Raising a lower bound one Pauli string at a time: 10 electrons in 10 orbitals of 1,1-difluoroethane with its C1–C2 bond stretched to 1.75 Å

1,1-difluoroethane (C₂H₄F₂, SMILES CC(F)F, with its heavy atoms numbered from the left), with its C1–C2 bond stretched from 1.51 to 1.75 Å. Bond lengths in Å: C2–F4 1.36; C1–H6, C1–H7 1.09; C2–H8 1.10. We keep 10 electrons in 10 delocalized RHF/6-31G orbitals, named by their main parts, and freeze the other 24. Filled in the mean field: 1 = σ(C2–F4), 2 = σ(C2–F4) − σ(C2–H8) − σ(C1–H6) − σ(C1–H7) − σ(C1–C2), 3 = σ(C2–H8) − σ(C1–H7), 4 = σ(C1–H6) − σ(C1–H7), 5 = σ(C2–H8) + σ(C1–H6) − σ(C1–C2). Empty: 6 = σ*(C1–C2), 7 = σ*(C2–F4), 8 = σ*(C2–H8) + σ*(C1–H6) + σ*(C1–H7), 9 = σ*(C2–H8) − σ*(C1–H6) − σ*(C1–H7), 10 = σ*(C1–H6) − σ*(C1–H7).

We keep only the states in which each of the orbital pairs (1, 7), (2, 9), (3, 8), (4, 10) and (5, 6) holds one up and one down electron. Each electron is then a qubit, which is 0 in the first orbital of its pair and 1 in the second. Qubits 1, 2, 3, 4 and 5 are the pairs' up electrons, and 6, 7, 8, 9 and 10 their down electrons. Leaving out states can only raise the energy, so a lower bound for these qubits is not one for the whole active space. In Pauli strings, with rounded coefficients in millihartree and without its constant or any very small terms, H is defined as the average of this sum and its image under the exchange of qubits 1 ↔ 6, 2 ↔ 7, 3 ↔ 8, 4 ↔ 9 and 5 ↔ 10:
70 X1 − 1201 Z1 − 1039 Z2 − 4 X3 − 835 Z3 + 44 X4 − 791 Z4 − 10 X5 − 538 Z5 − 2 X1X2 + 8 X1Z2 − 5 Z1X2 − 9 Z1Z2 + 34 X1X3 + 16 X1Z3 + 4 Y1Y3 − 8 Z1Z3 + 7 X1X4 − 2 Y1Y4 − 7 Z1X4 − 13 Z1Z4 + 34 X1X5 − 8 X1Z5 + 136 X1X6 − 57 X1Z6 + 29 Z1Z6 + 2 X1X7 − 13 X1Z7 + 3 Z1X7 + 13 X1X8 − 14 X1Z8 + 11 X1X9 + 2 Z1X9 + 76 X2X3 + 7 X2Z3 + 68 Y2Y3 + 7 Z2X3 − 71 Z2Z3 − 6 X2X4 + 16 X2Z4 − 38 Y2Y4 − 5 Z2X4 − 39 Z2Z4 − 50 X2X5 − 18 X2Z5 + 11 Y2Y5 − 9 Z2X5 − 13 Z2Z5 + 52 X2X7 + 15 X2Z7 + 19 Z2Z7 − 56 X2X8 − 2 X2Z8 + 12 Z2X8 + 7 Z2Z8 + 91 X2X9 − 2 X2Z9 + 28 Z2X9 + 12 X3X4 − 4 X3Z4 + 12 Y3Y4 − 6 Z3X4 − 12 Z3Z4 + 56 X3X5 − 6 X3Z5 + 3 Y3Y5 + 19 Z3X5 − 9 Z3Z5 + 80 X3X8 + 8 X3Z8 + 11 Z3Z8 − 25 X3X9 − 2 X3Z9 + 2 Z3X9 − 51 X4X5 − 12 X4Z5 − 5 Y4Y5 − 7 Z4X5 + 110 X4X9 − 12 X4Z9 + 10 Z4Z9 + 48 X1X10 − 2 X1Z10 − 3 Z1X10 + 4 Z1Z10 − 50 X2X10 − 12 X2Z10 − 11 Z2X10 − 10 Z2Z10 + 48 X3X10 − 10 X3Z10 + 11 Z3X10 − 61 X4X10 − 34 X4Z10 + 4 Z4Z10 + 117 X5X10 + 10 X5Z10 + 12 Z5Z10

E₀ is the lowest eigenvalue of this H. Its energy is linear in the moments, the expectation values of Pauli strings. As H is real, we can take the state to be real, so that strings with an odd number of Y's have moment zero. We also average the state over the exchange, so that a string and its image have the same moment. Minimizing ⟨H⟩ over all values of the moments that meet a chosen set of necessary conditions is a semidefinite program, and gives a lower bound (the moment or sum-of-squares hierarchy, or bootstrap).

The conditions that we impose are:
- Box bounds: every moment is within ±1.
- The square O†O has ⟨O†O⟩ ≥ 0 for every real combination O of the operators in a chosen basis, so that their moment matrix ⟨A†B⟩ is positive semidefinite. The basis can hold 1 and any string on one or two qubits, times i if it has an odd number of Y's. Products follow from X² = Y² = Z² = 1, XY = iZ, YZ = iX and ZX = iY. A moment enters the program when it first appears in H or in a condition, so a larger basis can bring new unknowns. So we test a candidate on the known part of its matrix, leaving out the operators whose products with it are new moments.

This H is small enough to diagonalize, so we do that first. To make a trial state, we take the main kets of the exact lowest state, and optimize and round their amplitudes. This trial state, which we don't normalize, gives an upper bound. Its kets give the qubits in order, with Z = 1 on 0 and Z = −1 on 1.
ψ = 200|0000000000⟩ − 20|0000100001⟩ − 13|0001000010⟩ − 11|1000010000⟩ − 9|0010000100⟩ − 5|0100001000⟩ − 5|0001001000⟩ − 5|0100000010⟩ + 3|0100100000⟩ − 3|0010100000⟩ + 3|0010001000⟩ + 3|0100000100⟩ + 3|0000100010⟩ + 3|0001000001⟩ + 3|0000001001⟩ − 3|0000000101⟩ + 2|0001100000⟩ − 2|0000110000⟩ + 2|0000101000⟩ + 2|0001000100⟩ − 2|0000100100⟩ + 2|0010000010⟩ − 2|1000000001⟩ + 2|0100000001⟩ − 2|0010000001⟩ + 2|0000000011⟩ − |1010000000⟩ − |1000100000⟩ − |0000010100⟩ + |1000110001⟩ + |0010100101⟩ + |0001100011⟩
Its energy is U ≈ −4530.657, and its correlation energy, counted from its first ket, is 39. By the gap we mean U minus the lower bound, and by a gain or loss a rise or fall of the lower bound. We also use E₀ to judge our progress and decide when to stop.

We start with these operators in the basis:
Basis: 1, X1, iY1, Z1, X2, iY2, Z2, X3, iY3, Z3, X4, iY4, Z4, X5, iY5, Z5, X6, iY6, Z6, X7, iY7, Z7, X8, iY8, Z8, X9, iY9, Z9, X10, iY10, Z10
The bound is then −4536.93.

At each step we look for single operators or small groups that would rule out the current minimizer, and shortlist them, mainly by cheap estimates that use ψ. We try each candidate by solving again, and keep the one that raises the bound most per operator. Those that we show or work through are picked afterwards: the winner, and a sample that favours large gains and violations. Choices are made before rounding, and ties or very near ties are broken arbitrarily. Gains, losses and computed bounds follow from the rounded gaps, so a very small gain or loss shows as zero. Moments, matrix entries, weights and other diagnostics are each rounded from unrounded values, so they can disagree in the last digits, or show as zero when small. Numbers are computed in floating point unless they are called proved. Proved bounds are rounded outwards, and the windows between them come from the printed numbers, as do percentages. By the minimizer we mean the optimal moments, taken near their analytic centre if they aren't unique.

The dual solution is a certificate: it writes ⟨H⟩ as the bound plus nonnegative terms, such as weighted squares. A term's slack is its value in ψ, so the slacks add up to the gap and show where the bound, or ψ, falls short. In a tight certificate, an operator's square can therefore have a large weight only if the operator nearly annihilates ψ. A certificate's split into squares isn't unique, so squares that we quote in different places can come from different splits. If a square averages to −v at the minimizer, forcing it up to zero should raise the bound by about kv²/2, where k is its stiffness. A new operator often gains more than that, since it allows other squares too. One extra solve gives the stiffness of every square: 1/k = gᵀ(∇²Φ)⁻¹g, where g is the gradient of that average with respect to the independent moments, and Φ = −μ Σ log det is the interior-point solver's barrier, summed over the blocks and scalar inequalities, at the central path's point with μ = gap/200.

Step 1. The gap is 6.27. We try 29 candidates, and show 12.
Terms with most slack, taking at most one from each block: the square of X4 + X9 − 0.86 Z5 + 1.16 + … with weight 9.4 has 1.3.
(a) The minimizer has ⟨Z4Z5⟩ = 0.998 (0.968 in ψ) and ⟨Y5Y10⟩ = 0.22. For O = Z9 − Z10 − 0.2 iY5X10,
⟨O†O⟩ = 2.04 − 2⟨Z4Z5⟩ − 0.4⟨Y5Y10⟩ = 2.040 − 1.996 − 0.088 = −0.044, against 0.024 in ψ.
Adding iY5X10 would bring in 8 new moments, and give the enlarged matrix the lowest eigenvalue −0.072, whose eigenvector's square has stiffness 1200, which suggests a gain of 3.1. It gains 1.36.
(b) The minimizer has ⟨Z5Z10⟩ = 0.89 (1.00 in ψ), ⟨Z5⟩ = 0.973 and ⟨X5X10⟩ = −0.21. For O = iY5 + 0.5 X5 − 0.5 iY5Z10 + 0.2 X10,
⟨O†O⟩ = 1.54 − 2⟨Z5⟩ + 0.5⟨Z5Z10⟩ + 0.2⟨X5X10⟩ − 0.2⟨Y5Y10⟩ = 1.540 − 1.946 + 0.445 − 0.042 − 0.044 = −0.047, against 0.0027 in ψ.
Adding iY5Z10 would bring in 8 new moments, and give eigenvalue −0.034 and stiffness 5200, so we expect 3.0. It gains 1.45.
Gains from other candidates: Y1Y6 → 1.20; iZ2Y5, iY5Z6 and iY5Z10 → 1.63; iZ2Y5, iY5Z7 and iY5Z10 → 1.66; Z3Z7 → 0.70; Z4Z7 → 0.78; Z4X9 → 1.08; iX5Y10 → 1.36; Y5Y10 → 1.29; Z5X10 → 1.39; iZ5Y10 → 1.45.
We keep iY5Z10. The new certificate has iY5Z10 in the square of X10 + 0.93 iY10 + 0.22 iY5 − 0.21 iY5Z10 + …, with weight 269.

Step 2. The gap is 4.82. We try 29 candidates, and show 12.
(a) The minimizer has ⟨Z1Z3⟩ = 1.000 (0.989 in ψ) and ⟨Y1Y6⟩ = 0.12. For O = Z1 − Z3 + 0.1 iX1Y6,
⟨O†O⟩ = 2.01 − 2⟨Z1Z3⟩ − 0.2⟨Y1Y6⟩ = 2.0100 − 2.0000 − 0.0240 = −0.0140, against 0.011 in ψ.
Adding iX1Y6 would bring in 9 new moments, and give eigenvalue −0.023 and stiffness 5300, so we expect 1.4. It gains 1.15.
(b) The minimizer has ⟨Z1Z6⟩ = 0.967 (0.999 in ψ), ⟨Z1⟩ = 0.992 and ⟨X1X6⟩ = −0.12. For O = iY6 + 0.5 X6 − 0.5 iZ1Y6 + 0.1 X1,
⟨O†O⟩ = 1.51 − 2⟨Z1⟩ + 0.5⟨Z1Z6⟩ + 0.1⟨X1X6⟩ − 0.1⟨Y1Y6⟩ = 1.5100 − 1.9840 + 0.4835 − 0.0120 − 0.0120 = −0.0145, against 0.0005 in ψ.
Adding iZ1Y6 would bring in 9 new moments, and give eigenvalue −0.011 and stiffness 34000, so we expect 2.1. It gains 1.14.
Gains from other candidates: X1Z6 → 1.12; iY1X6 → 1.15; Y1Y6 → 1.10; Z1X6 → 1.12; iZ1Y9, iZ4Y9 and iZ6Y9 → 1.14; Z4Z6 → 0.45; iX4Y9 → 0.94; X4Z9 → 0.92; iY4X9 → 0.94; iY4Z9 → 0.96.
We keep iX1Y6. The new certificate has iX1Y6 in the square of X1 + iY1 − 0.1 iX1Y6 + 0.84 + …, with weight 133.

Step 3. The gap is 3.67. We try 29 candidates, and show 11.
(a) The minimizer has ⟨Z4Z9⟩ = 0.950 (1.00 in ψ), ⟨Z4⟩ = 0.987, ⟨X4X9⟩ = −0.14 and ⟨Y4Y9⟩ = 0.14. For O = Z4 + Z9 + 0.3 iX4Y9 − 1.9,
⟨O†O⟩ = 5.7 + 2⟨Z4Z9⟩ − 0.6⟨Y4Y9⟩ − 7.6⟨Z4⟩ + 0.6⟨X4X9⟩ = 5.700 + 1.900 − 0.084 − 7.501 − 0.084 = −0.069, against 0.017 in ψ.
Adding iX4Y9 would bring in 10 new moments, and give eigenvalue −0.029 and stiffness 2800, so we expect 1.2. It gains 0.82.
(b) The minimizer has ⟨Z2Z3⟩ = 0.9998 (0.991 in ψ) and ⟨X3X8⟩ = −0.102. For O = X3 + iZ2Y3 + 0.1 X8,
⟨O†O⟩ = 2.01 − 2⟨Z2Z3⟩ + 0.2⟨X3X8⟩ = 2.0100 − 1.9996 − 0.0204 = −0.0100, against 0.010 in ψ.
Adding iZ2Y3 would bring in 10 new moments, and give eigenvalue −0.0076 and stiffness 62000, so we expect 1.8. It gains 1.03.
Gains from other candidates: Z2X3 → 0.99; iX2Y4 and iY2X4 → 0.98; iY4X9 → 0.82; iY4Z9 → 0.79; iZ4Y9 → 0.79; iX7Y8 and iY7X8 → 0.92; iY7Z8 → 1.02; Z7X8 → 0.99; iZ7Y8 → 1.03.
We keep iZ2Y3.

Step 4. The gap is 2.640. We try 29 candidates, and show 13.
(a) The minimizer has ⟨Z4Z9⟩ = 0.952 (1.00 in ψ), ⟨Z4⟩ = 0.988, ⟨X4X9⟩ = −0.14 and ⟨Y4Y9⟩ = 0.14. For O = Z4 + Z9 + 0.3 iX4Y9 − 1.9,
⟨O†O⟩ = 5.7 + 2⟨Z4Z9⟩ − 0.6⟨Y4Y9⟩ − 7.6⟨Z4⟩ + 0.6⟨X4X9⟩ = 5.700 + 1.904 − 0.084 − 7.509 − 0.084 = −0.073, against 0.017 in ψ.
Adding iX4Y9 would bring in 11 new moments, and give eigenvalue −0.029 and stiffness 3200, so we expect 1.3. It gains 0.704.
(b) The minimizer has ⟨Z2Z4⟩ = 0.9964 (0.986 in ψ) and ⟨Y4Y9⟩ = 0.140. For O = Z7 − Z9 − 0.1 iY4X9,
⟨O†O⟩ = 2.01 − 2⟨Z2Z4⟩ − 0.2⟨Y4Y9⟩ = 2.0100 − 1.9928 − 0.0280 = −0.0108, against 0.012 in ψ.
Adding iY4X9 would bring in 11 new moments, and give eigenvalue −0.029 and stiffness 3200, so we expect 1.3. It gains 0.704.
Gains from other candidates: iZ1Y4, iY4Z7 and iY4Z9 → 0.800; Z3X8 → 0.162; X4Z7 → 0.217; iY4Z7 → 0.230; Z4X7 and iZ4Y7 → 0.244; Z4Z7 → 0.171; X4Z9 → 0.596; iY4Z9 → 0.623; Z4X9 → 0.596; iZ4Y9 → 0.623; Z4Z9 → 0.307.
We keep iX4Y9. The new certificate has iX4Y9 in the square of Z4 − 0.51 Z2 + 0.16 X9 + 0.15 iX4Y9 − 0.52 + …, with weight 38, and its cross terms with iX4Y9 supply −1.8 of the coefficient −12 of ⟨X4Z9⟩ in ⟨H⟩.

Step 5. The gap is 1.936. We try 29 candidates, and show 8.
(a) The minimizer has ⟨Z2Z5⟩ = 0.9831 (0.976 in ψ) and ⟨Y5Y10⟩ = 0.200. For O = Z2 − Z5 − 0.2 iX5Y10,
⟨O†O⟩ = 2.04 − 2⟨Z2Z5⟩ − 0.4⟨Y5Y10⟩ = 2.0400 − 1.9662 − 0.0800 = −0.0062, against 0.0094 in ψ.
Adding iX5Y10 would bring in 11 new moments, and give eigenvalue −0.011 and stiffness 1100, so we expect 0.067. It gains 0.091.
(b) The minimizer has ⟨Z3Z8⟩ = 0.976 (0.997 in ψ), ⟨Z3⟩ = 0.9939, ⟨X3X8⟩ = −0.09 and ⟨Y3Y8⟩ = 0.09. For O = Z3 + Z8 + 0.2 iX3Y8 − 2,
⟨O†O⟩ = 6.04 + 2⟨Z3Z8⟩ − 0.4⟨Y3Y8⟩ − 8⟨Z3⟩ + 0.4⟨X3X8⟩ = 6.040 + 1.952 − 0.036 − 7.951 − 0.036 = −0.031, against 0.0062 in ψ.
Adding iX3Y8 would bring in 11 new moments, and give eigenvalue −0.012 and stiffness 5200, so we expect 0.37. It gains 0.208.
Gains from other candidates: iX2Y9 → 0.173; iY2X9 → 0.176; iY3X8 → 0.208; Z3X8 and iZ3Y8 → 0.169; Z3Z8 → 0.085; Z4X9 → 0.079.
We keep iX3Y8.

Step 6. The gap is 1.728. We try 30 candidates, and show 13.
(a) The minimizer has ⟨Z2Z5⟩ = 0.9839 (0.976 in ψ) and ⟨Y5Y10⟩ = 0.200. For O = Z2 − Z5 − 0.2 iX5Y10,
⟨O†O⟩ = 2.04 − 2⟨Z2Z5⟩ − 0.4⟨Y5Y10⟩ = 2.0400 − 1.9678 − 0.0800 = −0.0078, against 0.0094 in ψ.
Adding iX5Y10 would bring in 12 new moments, and give eigenvalue −0.011 and stiffness 970, so we expect 0.059. It gains 0.066.
(b) The minimizer has ⟨Z2Z4⟩ = 0.99078 (0.986 in ψ), ⟨X2X9⟩ = −0.051 and ⟨Y4Y9⟩ = 0.1290. For O = Z2 − Z4 − 0.13 iX4Y9 − 0.05 iY4X7,
⟨O†O⟩ = 2.0194 − 2⟨Z2Z4⟩ − 0.26⟨Y4Y9⟩ + 0.1⟨X2X9⟩ = 2.01940 − 1.98156 − 0.03354 − 0.00510 = −0.00080, against 0.0089 in ψ.
Adding iY4X7 would bring in 12 new moments, and give eigenvalue −0.0035 and stiffness 37000, so we expect 0.23. It gains 0.179.
Gains from other candidates: Z2X4 → 0.144; iZ2Y5 → 0.049; iY2X9 → 0.172; iZ2Y9 → 0.128; iX4Y7 → 0.179; Z4X7 and iZ4Y7 → 0.137; iY4Z9 → 0.102; Z4Z9 → 0.083; iY5X10 → 0.066; X7Z9 and iY7Z9 → 0.180; Z7X10 → 0.047.
We keep iY4X7.

Step 7. The gap is 1.549. We try 29 candidates, and show 10.
Terms with most slack: the square of X4 + 0.95 iY4 + 0.57 X7 + 0.53 X2 + … with weight 113 has 0.42.
The off-diagonal moments that lower the minimizer's energy most, relative to ψ, are ⟨X2X3⟩ = −0.015 (−0.003 in ψ; coefficient 76 in ⟨H⟩, counting every term with this moment), ⟨X4X10⟩ = 0.032 (0.025 in ψ; coefficient −61 in ⟨H⟩) and ⟨X2X8⟩ = 0.035 (0.029 in ψ; coefficient −56 in ⟨H⟩).
add | lowest eigenvector of the enlarged matrix | eigenvalue −v | eigenvector's square in ψ | k | kv²/2 | gain
Z2X4 | 0.8 iY4 + 0.5 X4 + 0.3 Z2X4 − 0.1 iY9 + … | −0.00072 | 0.0011 | 110000 | 0.029 | 0.050
iZ2Y4 | 0.8 X4 + 0.5 iY4 + 0.3 iZ2Y4 + 0.1 X9 + … | −0.00071 | 0.0012 | 120000 | 0.030 | 0.061
iX2Y7 | 0.6 Z7 + 0.4 Z2 + 0.06 iX2Y7 − 0.6 + … | −0.0024 | 0.0036 | 39000 | 0.11 | 0.107
iY2X7 | 0.6 Z7 + 0.4 Z2 + 0.05 iY2X7 − 0.6 + … | −0.0024 | 0.0036 | 40000 | 0.12 | 0.108
iZ2Y9 | 0.8 iY9 + 0.6 X9 − 0.2 iZ2Y9 + 0.1 X2 + … | −0.00040 | 0.00044 | 430000 | 0.034 | 0.034
iY4Z7 | 0.8 iY4 + 0.6 X4 − 0.2 iY4Z7 + 0.1 Z4 + … | −0.00040 | 0.00044 | 430000 | 0.034 | 0.036
Z4Z9 | 0.5 Z4 − 0.5 Z4Z9 + 0.5 Z9 − 0.5 + … | −0.0018 | 0.00035 | 28000 | 0.045 | 0.028
iX5Y10 | 0.5 Z5 − 0.5 Z2 − 0.5 Z7 + 0.2 iX5Y10 + … | −0.010 | 0.0056 | 1000 | 0.050 | 0.054
iY5X10 | 0.5 Z10 − 0.5 Z7 − 0.5 Z2 + 0.2 iY5X10 + … | −0.010 | 0.0056 | 1000 | 0.050 | 0.054
Z7X10 | 0.8 iY10 + 0.6 Z7X10 − 0.1 iY5 + 0.1 X10 + … | −0.0058 | 0.0025 | 2300 | 0.039 | 0.047
We keep iY2X7.

Step 8. The gap is 1.441. We try 29 candidates, and show 9.
add | eigenvector | −v | in ψ | k | kv²/2 | gain
X2X7 | 0.7 iY2X7 + 0.7 X2X7 − 0.2 iY5 + 0.2 iY5Z10 + … | −0.018 | 0.018 | 30 | 0.005 | 0.012
Y2Y7 | 0.7 iY2X7 − 0.7 Y2Y7 − 0.2 iY5 + 0.2 iY5Z10 + … | −0.018 | 0.018 | 30 | 0.005 | 0.012
Z3X7, iZ3Y7 | 0.5 X7 + 0.5 iY7 − 0.5 Z3X7 − 0.5 iZ3Y7 + … | −0.0029 | 0.00005 | 6400 | 0.027 | 0.022
X3X8 | 0.7 iX3Y8 + 0.7 X3X8 − 0.1 iY2X7 + 0.05 Z3 + … | −0.015 | 0.016 | 43 | 0.005 | 0.012
Z3Z8 | 0.5 Z3 + 0.5 Z8 − 0.5 Z3Z8 − 0.5 + … | −0.0027 | 0.00035 | 11000 | 0.040 | 0.017
iY5Z7 | 0.7 iY5Z7 − 0.5 iY5Z10 + 0.4 X5 + 0.2 iY5 + … | −0.0048 | 0.0035 | 1800 | 0.021 | 0.021
X7Z10 | 0.7 iY7 + 0.5 X7 + 0.3 iY5 + 0.2 X7Z10 + … | −0.0011 | 0.0015 | 33000 | 0.020 | 0.054
iY7Z10 | 0.7 X7 + 0.5 iY7 + 0.3 X5 + 0.2 iY7Z10 + … | −0.0011 | 0.0013 | 42000 | 0.025 | 0.054
iZ7Y10 | 0.8 X10 + 0.6 iZ7Y10 + 0.2 iY10 − 0.1 iY5Z10 + … | −0.0049 | 0.0025 | 3500 | 0.042 | 0.060
We keep iZ7Y10.

Step 9. The gap is 1.381. We try 29 candidates, and show 9.
add | eigenvector | −v | in ψ | k | kv²/2 | gain
X2X7 | 0.7 iY2X7 + 0.7 X2X7 + 0.09 iX4Y9 + 0.06 Z7 + … | −0.0093 | 0.014 | 67 | 0.003 | 0.011
iY2Z7 | 0.8 iY2 + 0.6 X2 − 0.2 iY2Z7 + 0.09 X7 + … | −0.00043 | 0.00039 | 410000 | 0.038 | 0.046
Z2X7, iZ2Y7 | 0.5 iY7 − 0.5 iZ2Y7 + 0.5 X7 − 0.5 Z2X7 + … | −0.0025 | 0.00006 | 28000 | 0.088 | 0.049
Z2X8, iZ2Y8 | 0.5 iY8 − 0.5 iZ2Y8 + 0.5 X8 − 0.5 Z2X8 + … | −0.0025 | 0.00004 | 7300 | 0.023 | 0.019
Y4Y9 | 0.7 iX4Y9 − 0.7 Y4Y9 − 0.1 X2 − 0.1 X7 + … | −0.010 | 0.013 | 120 | 0.006 | 0.013
Z4Z9 | 0.5 Z4 − 0.5 Z4Z9 + 0.5 Z9 − 0.5 + … | −0.0015 | 0.00058 | 24000 | 0.027 | 0.019
iX4Y10 | 0.7 Z4 − 0.3 Z2 − 0.03 iX4Y10 − 0.4 + … | −0.0010 | 0.0019 | 63000 | 0.032 | 0.058
iZ7Y9 | 0.8 X9 + 0.5 iY9 + 0.3 iZ7Y9 + 0.1 X4 + … | −0.00069 | 0.0011 | 110000 | 0.026 | 0.058
Z7X10 | 0.5 X10 + 0.5 iY10 + 0.5 Z7X10 + 0.5 iZ7Y10 + … | −0.00041 | 0.00037 | 40000 | 0.003 | 0.003
We keep iX4Y10.

In tables, O combines the new operators, and perhaps some already in the basis, so that its square has a negative average at the minimizer.

Steps 10 to 12, showing only what we keep:
step | gap | add | O | ⟨O†O⟩ | in ψ | gain
10 | 1.323 | Z2Z7 | Z2 + Z7 − Z2Z7 + 0.1 iY2X7 − 1 | −0.011 | 0.0002 | 0.058
11 | 1.265 | iY7Z9 | (no short one found with round coefficients and a sizeable violation) | – | – | 0.039
12 | 1.226 | iX3Y7 | Z3 + 0.68 Z8 − 0.22 Z5 + 0.15 iX3Y8 − 0.03 iX3Y7 − 1.45 | −0.00062 | 0.0048 | 0.035

With 12 operators added, the bound is −4531.848 and the gap is 1.191. We stop here, because little is left to gain in this way.

To see which of the first 11 choices still matter, we take each out of the final basis in turn:
operators | gain when added | loss if removed now
iY5Z10 | 1.45 | 1.117
iX1Y6 | 1.15 | 0.846
iZ2Y3 | 1.03 | 0.163
iX4Y9 | 0.704 | 0.445
iX3Y8 | 0.208 | 0.222
iY4X7 | 0.179 | 0.061
iY2X7 | 0.108 | 0.057
iZ7Y10 | 0.060 | 0.105
iX4Y10 | 0.058 | 0.037
Z2Z7 | 0.058 | 0.045
iY7Z9 | 0.039 | 0.042

A cheaper search takes the candidate with the highest score per operator at each step, without trying the others. Let −v be the lowest eigenvalue that the candidate's block would have at the minimizer, and s the average in ψ of that eigenvector's square. From the same start, each score picks up to 12 operators, and stops sooner if it finds no candidate that fits. These are its picks, and the gap after each:
By the violation v: iX5Y10 → 4.91; iX4Y9 → 3.95; iX1Y6 → 2.901; Z3Z8 → 2.551; iX3Y8 → 2.069; Z2Z7 → 1.945; iY4X7 → 1.779; Y3Y8 → 1.750; iX2Y7 → 1.607; X2X7 → 1.597; Z5Z10 → 1.561; X5X10 → 1.536.
By the relative violation v/(v + s): Z1Z7 → 5.75; Z1Z8 → 5.72; Z5Z7 → 5.44; Z1Z9 → 5.34; X1Z6 → 4.64; iY5Z10 → 3.67; Z4Z8 → 3.35; iZ4Y9 → 3.02; iZ3Y8 → 2.875; Z1Z5 → 2.873; Z2X5 → 2.666; iZ5Y10 → 2.650.
By their product v²/(v + s): iX5Y10 → 4.91; iX4Y9 → 3.95; iX1Y6 → 2.901; Z2Z8 → 2.451; iX3Y8 → 1.970; Z5Z10 → 1.946; Z4Z9 → 1.915; X2Z7 and iY2Z7 → 1.845; X3X8 → 1.836; iY4X7 → 1.657; iX2Y7 → 1.565.
By the estimate kv²/2, capped at gap × v/(v + s): Y5Y10 → 4.98; Y1Y6 → 3.87; iZ2Y3 → 2.831; iX4Y9 → 2.096; iZ3Y8 → 1.920; iZ2Y9 → 1.792; Z5Z10 → 1.744; iZ2Y5 → 1.684; iZ8Y10 → 1.578; iY6Z9 → 1.478; iZ6Y10 → 1.444; iY1Z3 → 1.376.
The search above left 1.191 after 12 operators.

The sum-of-squares certificate for the conditions that we chose, rounded to rational numbers and verified in exact arithmetic, proves E₀ ≥ −4531.848. These are some of its main squares:
weight | operator | slack
516 | X7 + 0.96 iY7 − 0.2 iY9 − 0.19 X9 + … | 0.18
430 | X3 + 0.91 iY3 + 0.09 X2 + 0.09 X8 + … | 0.19
320 | X1 + 0.98 iY1 + 0.2 X6 + 0.24 + … | 0.14
263 | X10 + 0.91 iY10 + 0.21 X5 + 0.19 iY5 + … | 0.14
228 | X4 + 0.98 iY4 + 0.4 X2 + 0.39 iY2 + … | 0.22
222 | iY6 + 0.99 X6 − 0.11 iY1 − 0.05 + … | 0.08
To see why X7 and iY7 go together, note that X7|0000000000⟩ = −iY7|0000000000⟩. So this ket of ψ is annihilated by X7 + iY7. Its square averages to 0.007 in ψ, against 1.0 for X7 alone.
Note that X3|0000000000⟩ = −iY3|0000000000⟩. So this ket of ψ is annihilated by X3 + iY3. Its square averages to 0.011 in ψ, against 1.0 for X3 alone.
Note that X1|0000000000⟩ = −iY1|0000000000⟩. So this ket of ψ is annihilated by X1 + iY1. Its square averages to 0.012 in ψ, against 1.0 for X1 alone.

With the trial state, we have proved −4531.848 ≤ E₀ ≤ −4530.657, a window of 1.191, or 3.1% of ψ's correlation energy. Our earlier diagonalization gave E₀ ≈ −4531.529, so the lower bound is off by 0.319 and the upper by 0.872.